A moment bootstrap for the Kondo–Hubbard model on the simple cubic lattice at n = 1

Spin-½ electrons move on an infinite three-dimensional lattice. Each site i also has a localized spin ½, labelled i′. The bond vectors, in the lattice basis, are (1,0,0), (0,1,0), (0,0,1). Each site has six bonds.

  H = −Σ_bonds t T_ij + Σ_sites [(U/2) q_i² + J_K S_i·S_i′],

with T_ij = Σ_σ (c†_iσ c_jσ + h.c.), q_i = n_i − 1 and S_i the spin at i. Here t = 1, U = 8 and J_K = 0.5. There is n = 1 electron per site, and e is the ground-state energy per site. Which families of operators raise the lower bound on e most?

Bounds on e are rounded outwards (lower ones down, upper ones up). Gaps and percentages come from the rounded bounds.

For any operators O_a, the matrix ⟨O_a† O_b⟩ is positive semidefinite. The expectation values (moments) of a ground state averaged over the symmetries of H, particle–hole included, obey this. So the least energy of all symmetric moments that do, and that have the given density, is a lower bound, which a sum of squares certifies. Sites are named by position, so 100 is the site at (1,0,0). The equation of motion
  [c↑(111), H] = −[c↑(011) + c↑(101) + c↑(110) + c↑(112) + c↑(121) + c↑(211)] + 8(n↓(111) − ½) c↑(111) + 0.25(S(111′)·σ c(111))↑
suggests which O to try, with σ the Pauli matrices.

Positive density matrices on single bonds, kept throughout, give e ≥ −4.3322. At that optimum the amplitudes g = ⟨c†_i↑ c_j↑⟩ around the unprimed orbital of a site have Σg² = 6 × 0.4733² ≈ 1.344, above Pauli's limit ⟨n↑⟩(1 − ⟨n↑⟩) = 0.500 × 0.500 ≈ 0.250. Operators are taken from windows: those of radius 0 to 2, counted in bonds, around the site 000 hold 1, 7 and 25 sites. Taking as O every c_i and c†_i in the largest window gives −2.3024. That optimum has Σg² = 6 × 0.188² ≈ 0.212. The orbital is empty, spin up, spin down or doubly occupied with probabilities 0.028, 0.472, 0.472 and 0.028, for which Cauchy–Schwarz allows 0.472(√0.028 + √0.028)² ≈ 0.053, so no state has these moments. Adding b_iσ = (2n_i,−σ − 1)c_iσ and S_i′ c_i gives −1.1647. With windows of radius 0, 1 and 2 this bound is −4.3322, −1.2440 and −1.1647.

Upper bounds come from trial states. Uncorrelated sites, filled at random so as to minimize just the on-site terms, have energy −0.375. A Fermi sea among frozen local spins (hardly any net spin) gives e ≤ −0.7764. Separate rods holding 1/2 of the bonds, in matrix-product states of bond dimension 50, give e ≤ −0.6038. A gap is the distance from a lower bound to −0.7764, relative to the energy −0.375 + 0.7764 = 0.4014 gained over the uncorrelated sites.

Each round now tries every remaining family and keeps the best. One-site operators fill the window of radius 2, and the others that of radius 1, which has 6 bonds. Here a pair i, j is a bond; a triple i, j, k is any three connected sites; l is two bonds from i. Adjoints and all spin components are included, and an index may be primed. The 3-site ρ is the density matrix of the sites 000 001 010 and 000 001 002. A ground state also has ⟨[H, O]⟩ = 0, which is tried for number-conserving O of low degree whose equation needs no new moments. Trials above a size limit were skipped. Each entry is the rise of the rounded lower bound, in percent of the distance 0.3883 from −1.1647 to the upper bound, and 0 stands for anything under 0.05.
family | new moments at first | round 1 | round 2 | round 3 | round 4 | round 5 | round 6
{n_i, n_i², S_i S_i′, S_i, c†_i c_j} | 105 | 0 | 0.3 | 0 | 0.1 | 0.1 | 0.1
{c_i c_i, c_i c_j} | 13 | 0 | 0 | 0 | 0 | 0 | 0
q_i c_j | 22 | 0.2 | 1.0 | 0.5 | 0.3 | 0.2 | 0.8
S_i c_j | 66 | 16.1 | kept | kept | kept | kept | kept
c†_i c_j c_j | 22 | 0 | 0.1 | 0 | 0.1 | 0.2 | 0.6
S_i b_j | 66 | 6.7 | 2.4 | 3.3 | kept | kept | kept
c†_i c_j c_k | 119 | 0 | 1.3 | 0.5 | not tried | not tried | not tried
q_i q_j c_k | 104 | 0 | 0 | 0 | 0 | 0 | 0
q_i c_l | 41 | 0 | 0.1 | 0.1 | 0 | 0 | 0
S_i c_l | 120 | 0.3 | 5.0 | kept | kept | kept | kept
S_i S_l | 84 | 0 | 0.3 | 0.4 | 0.3 | 0 | 0
3-site ρ | 774 | 0 | 2.0 | 0.8 | 3.5 | kept | kept
⟨[H, O]⟩ = 0 | 0 | no equations | 0.3 | 0 | 0.2 | 0.2 | kept
Once S_i c_j is in, the gain from S_i c_l grows from 0.3% to 5.0%. Once S_i b_j is in, the gain from 3-site ρ grows from 0.8% to 3.5%.

In the ladder each row adds to those above it. The last columns are some uncertified means at one optimum. Sums and limits use their unrounded values.
added | moments | largest matrix | seconds for this solve alone | lower bound | gap | S_i·S_i′ | q_i² | T_ij | Σg² | its Cauchy–Schwarz limit
bonds only | 25 | 10 | <0.1 | −4.3322 | 886% | −0.031 | 0.341 | 1.893 | 1.344 | 0.225
c_i | 28 | 25 | <0.1 | −2.3024 | 380% | −0.541 | 0.056 | 0.752 | 0.212 | 0.053
{b_i, S_i′ c_i} | 52 | 75 | <0.1 | −1.1647 | 97% | −0.407 | 0.124 | 0.485 | 0.088 | 0.108
S_i c_j | 118 | 99 | 0.1 | −1.1023 | 81% | −0.360 | 0.146 | 0.503 | 0.095 | 0.125
S_i c_l | 242 | 159 | 0.7 | −1.0830 | 76% | −0.363 | 0.150 | 0.500 | 0.094 | 0.127
S_i b_j | 346 | 183 | 1 | −1.0702 | 73% | −0.359 | 0.154 | 0.502 | 0.094 | 0.130
3-site ρ | 1032 | 183 | 5 | −1.0568 | 70% | −0.368 | 0.156 | 0.499 | 0.093 | 0.132
⟨[H, O]⟩ = 0 | 1032 | 183 | 4 | −1.0559 | 70% | −0.370 | 0.158 | 0.501 | 0.094 | 0.133
q_i c_j | 1052 | 195 | 4 | −1.0529 | 69% | −0.370 | 0.160 | 0.503 | 0.095 | 0.134
all the others at once | 1682 | 372 | 19 | −1.0430 | 66% | −0.365 | 0.171 | 0.516 | 0.100 | 0.142
A spin with six neighbours has Σ_j S_i·S_j ≥ −2. In the row 'c_i', the unprimed orbital of a site holds a spin with probability 0.944, which allows −1.888, yet the sum is −2.369. The later rows respect this to 0.01 on that orbital.

From the bound −1.0529 after round 6, leaving out {b_i, S_i′ c_i} costs 0.2282; c_i costs 0.1585; S_i c_j costs 0.0359; S_i c_l costs 0.0238; S_i b_j costs 0.0213; 3-site ρ costs 0.0147; ⟨[H, O]⟩ = 0 costs 0.0032; q_i c_j costs 0.0030.

The gap 0.2666 of the best bound splits among the terms of H by the difference of their uncertified means:
term | coefficient per site | mean in the bound | in the best trial state | part of the gap
S_i·S_i′ | 0.5 | −0.3649 | −0.2151 | 0.075
q_i² | 4 | 0.1715 | 0.1299 | −0.166
T_ij | −3 | 0.5155 | 0.3962 | 0.358

Result: −1.0430 ≤ e ≤ −0.7764, a gap of 66%.